A Delsarte–Yudin test of an eigenspace embedding of the Cameron graph as a ground state of 1/(r² + 2) on S⁵⁴

N = 231 classical particles lie on the unit sphere in ℝ⁵⁵, and r is the chord between two. The energy E sums 1/(r² + 2) over all 26565 pairs, and E₀ is its minimum. The candidate is the vertices of the Cameron graph, which is distance-regular with intersection array {30, 20; 1, 3}, projected on the eigenspace 9 of its adjacency matrix and normalized.

Bounds are rounded outwards (lower ones down, upper ones up). Unlike other decimals, differences from a bound (also as percentages) use its printed value.

A vertex has 30, 200 others at graph distances 1, 2. The eigenvalue equation for the inner products t_i at distance i reads 30t₁ = 9, 1 + 9t₁ + 20t₂ = 9t₁, so they are 3/10, −1/20. Their squares sum to 21/5 over all vertices, which confirms the dimension 231/(21/5) = 55.

With t = x·y = 1 − r²/2, a pair has f(t) = 1/(4 − 2t). The zonal polynomials of S⁵⁴ are P₁ = t, P₂ = (55t² − 1)/54, P₃ = (19t³ − t)/18, P₄ = (1121t⁴ − 114t² + 1)/1008, … Decimals are calculated from unrounded values, and then rounded.
t | partners n | f | P₂ | P₃ | P₄
−1/20 | 200 | 10/41 | −23/1440 | 127/48000 | 5501/7680000
3/10 | 30 | 5/17 | 79/1080 | 71/6000 | −257/1440000
So E/N = ½ Σ n f = 20075/697. The candidate's structure factors S_k = 1 + Σ n P_k are S₁ = 0, S₂ = 0, S₃ = 2261/1200, S₄ = 218477/192000, so it's a 2-design. Any configuration's S_k are sums of squares, and for h = Σ c_k P_k,
2E/N = 231c₀ − h(1) + Σ n (f − h) + Σ_(k≥1) c_k S_k.
A bound needs h ≤ f and c₁, c₂, … ≥ 0.

Interpolating f at its own −1/20, −1/20, 3/10, 3/10 gives Newton coefficients 10/41, 200/1681, 2000/28577, 20000/485809, and h = 0.2511181 + 0.1270101 P₁ + 0.06062989 P₂ + 0.03900168 P₃. It proves E₀/N ≥ 28.7652, and misses the candidate by (c₃S₃)/2 ≈ 0.037.

In an ideal 3-design, the 230 partners would have Σt = −1, Σt² = 16/5, Σt³ = −1. Gauss quadrature puts them at the roots of 875t² + 270t − 11, that is at −0.345, 0.0364, with weights 24.59, 205.41. Let h touch f nearby. The divided differences of f at −1/3, −1/3, 0, 0 are
order 0: 3/14, 3/14, 1/4, 1/4
order 1: 9/98, 3/28, 1/8
order 2: 9/196, 3/56
order 3: 9/392
Newton's products expand as
t + 1/3 = 1/3 + P₁
(t + 1/3)² = 64/495 + (2/3) P₁ + (54/55) P₂
(t + 1/3)²t = 2/165 + (28/171) P₁ + (36/55) P₂ + (18/19) P₃
So h = 2707/10780 + (235/1862) P₁ + (162/2695) P₂ + (81/3724) P₃. The slack f − h = (9/392)(t + 1/3)²t²/(2 − t) is nonnegative on [−1, 1). Hence E₀/N ≥ (231c₀ − h(1))/2 = (231 × 2707/10780 − 45/98)/2, and
28.7739 ≤ E₀/N ≤ 28.8021.

These bounds differ by 0.0282, which is 35% of the 0.0804 saved over random positions. Of the slack, 0.8% comes from t = −1/20, 26.1% from t = 3/10 and 73.1% from S₃.

Lower degrees give 28.68 (degree 1, contacts at −0.004) and 28.754 (degree 2, contacts at −1, 0.01).